A parabolic quantum dot with Rashba coupling in a magnetic field

An electron in the continuum plane has H = ½π² + 1.125r² + 2(σ_xπ_y − σ_yπ_x) + σ_z, with π = p + 2(−y, x) for a field B = 4, Pauli matrices σ and ħ = m = e = 1. Enclose E, the lowest level with J = L_z + σ_z/2 = 3/2.

Bounds, including intermediate ones, are rounded outwards (lower ones down, upper ones up). Relative gaps and percentages come from the printed numbers.

The Fock–Darwin frequencies are Ω = √(2.25 + 4) = 2.5 and Ω ± B/2 = 4.5 and 0.5. With n₊ and n₋ circular quanta, L_z = n₊ − n₋ and the energy is 2.5 + 4.5n₊ + ½n₋ + σ_z. The coupling raises n₊ while turning ↑ to ↓, with the squared element (2·4.5)²(n₊ + 1)/2.5 = 32.4(n₊ + 1), and raises n₋ while turning ↓ to ↑, with 0.4(n₋ + 1). The sector is a chain with energies aᵢ and bonds bᵢ from i to i + 1:
i | n₊, n₋, spin | aᵢ | bᵢ²
0 | 1, 0, ↑ | 8 | 64.8
1 | 2, 0, ↓ | 10.5 | 0.4
2 | 2, 1, ↑ | 13 | 97.2
3 | 3, 1, ↓ | 15.5 | 0.8
4 | 3, 2, ↑ | 18 | 129.6
5 | 4, 2, ↓ | 20.5 | 1.2
6 | 4, 3, ↑ | 23 | 162
7 | 5, 3, ↓ | 25.5 | 1.6

Read as a gauge field, the coupling costs 4, and the diamagnetic inequality gives H ≥ 1.5 − 4 − 1 = −3.5. Completing a square on each mode instead leaves 2.5 + 1 − 7.2 for ↑ and 2.5 − 1 − 0.8 for ↓, so H ≥ −3.7.

Cutting the chain gives upper bounds. For lower bounds, Cauchy–Schwarz trades each bond b of the tail for shifts −w and −b²/w of its two sites. If the tail then stays above ε, there are at most as many levels below ε as negative pivots dᵢ = aᵢ − ε − bᵢ²/dᵢ₊₁.

Keep 3 sites, with w alternating between 6.8 and 0.08 from b₂ on. Site 3 becomes 15.5 − 0.08 − 97.2/6.8 ≥ 1.125, and site 4 becomes 18 − 6.8 − 0.8/0.08 ≥ 1.200. Every two sites these rise by 0.24 and 0. At ε = 1.070:
  d₂ = 11.93 − 6.8 ≈ 5.13
  d₁ = 9.43 − 0.4/5.13 ≈ 9.352
  d₀ = 6.93 − 64.8/9.352 ≈ 0.0010
With no negative pivots, E ≥ 1.070. The plain cut at ε = 1.090 has
  d₂ = 11.91
  d₁ = 9.41 − 0.4/11.91 ≈ 9.376415
  d₀ = 6.91 − 64.8/9.376415 ≈ −0.00096
With one negative pivot, E ≤ 1.090.

Keep 6 sites, with w alternating between 0.08 and 6.7 from b₅ on. Site 6 becomes 23 − 6.7 − 1.2/0.08 ≥ 1.30000000, and site 7 becomes 25.5 − 0.08 − 162/6.7 ≥ 1.24089552. Every two sites these rise by 0 and 0.16. At ε = 1.07075527:
  d₅ = 19.42924473 − 0.08 ≈ 19.349245
  d₄ = 16.92924473 − 129.6/19.349245 ≈ 10.231309
  d₃ = 14.42924473 − 0.8/10.231309 ≈ 14.35105337
  d₂ = 11.92924473 − 97.2/14.35105337 ≈ 5.15622274
  d₁ = 9.42924473 − 0.4/5.15622274 ≈ 9.351668562
  d₀ = 6.92924473 − 64.8/9.351668562 ≈ 0.000000011
With no negative pivots, E ≥ 1.07075527. The plain cut at ε = 1.07075591 has
  d₅ = 19.42924409
  d₄ = 16.92924409 − 129.6/19.4292 ≈ 10.2589
  d₃ = 14.42924409 − 0.8/10.2589 ≈ 14.351263
  d₂ = 11.92924409 − 97.2/14.351263 ≈ 5.156321
  d₁ = 9.42924409 − 0.4/5.156321 ≈ 9.3516694006
  d₀ = 6.92924409 − 64.8/9.3516694006 ≈ −0.0000000079
With one negative pivot, E ≤ 1.07075591.

In exact arithmetic, with gaps relative to the oscillator energy 2.5:
sites | first w | lower | upper | relative gap | seconds
1 | 7 | 0.9 | 8.1 | 2.9 | 0.04
2 | 0.08 | 1.069 | 1.104 | 0.014 | 0.04
3 | 6.8 | 1.070 | 1.090 | 0.0080 | 0.03
4 | 0.08 | 1.07074 | 1.07099 | 1.0e-4 | 0.04
5 | 6.7 | 1.070755 | 1.070848 | 3.7e-5 | 0.04
6 | 0.08 | 1.07075527 | 1.07075591 | 2.6e-7 | 0.04
8 | 0.08 | 1.07075528766 | 1.07075528856 | 3.6e-10 | 0.04

The eigenstate's weights on sites 0 to 5 are about 0.5690, 0.4216, 0.0063, 0.0030, 2.3e-5 and 7.9e-6 (uncertified). They give ⟨σ_z⟩ ≈ 0.151. Second-order perturbation theory from site 0 gives 8 − 64.8/2.5 ≈ −17.920, which is below the best lower bound by 760% of 2.5.

The lowest level at six values of J:
J | without the coupling | lower | upper
3/2 | 8 | 1.07075 | 1.07076
1/2 | 3.5 | −1.11510 | −1.11509
−1/2 | 1.5 | −0.75660 | −0.75659
−3/2 | 2 | −0.38453 | −0.38452
−5/2 | 2.5 | −0.00224 | −0.00223
−7/2 | 3 | 0.38812 | 0.38813
Of these, J = 1/2 is the lowest.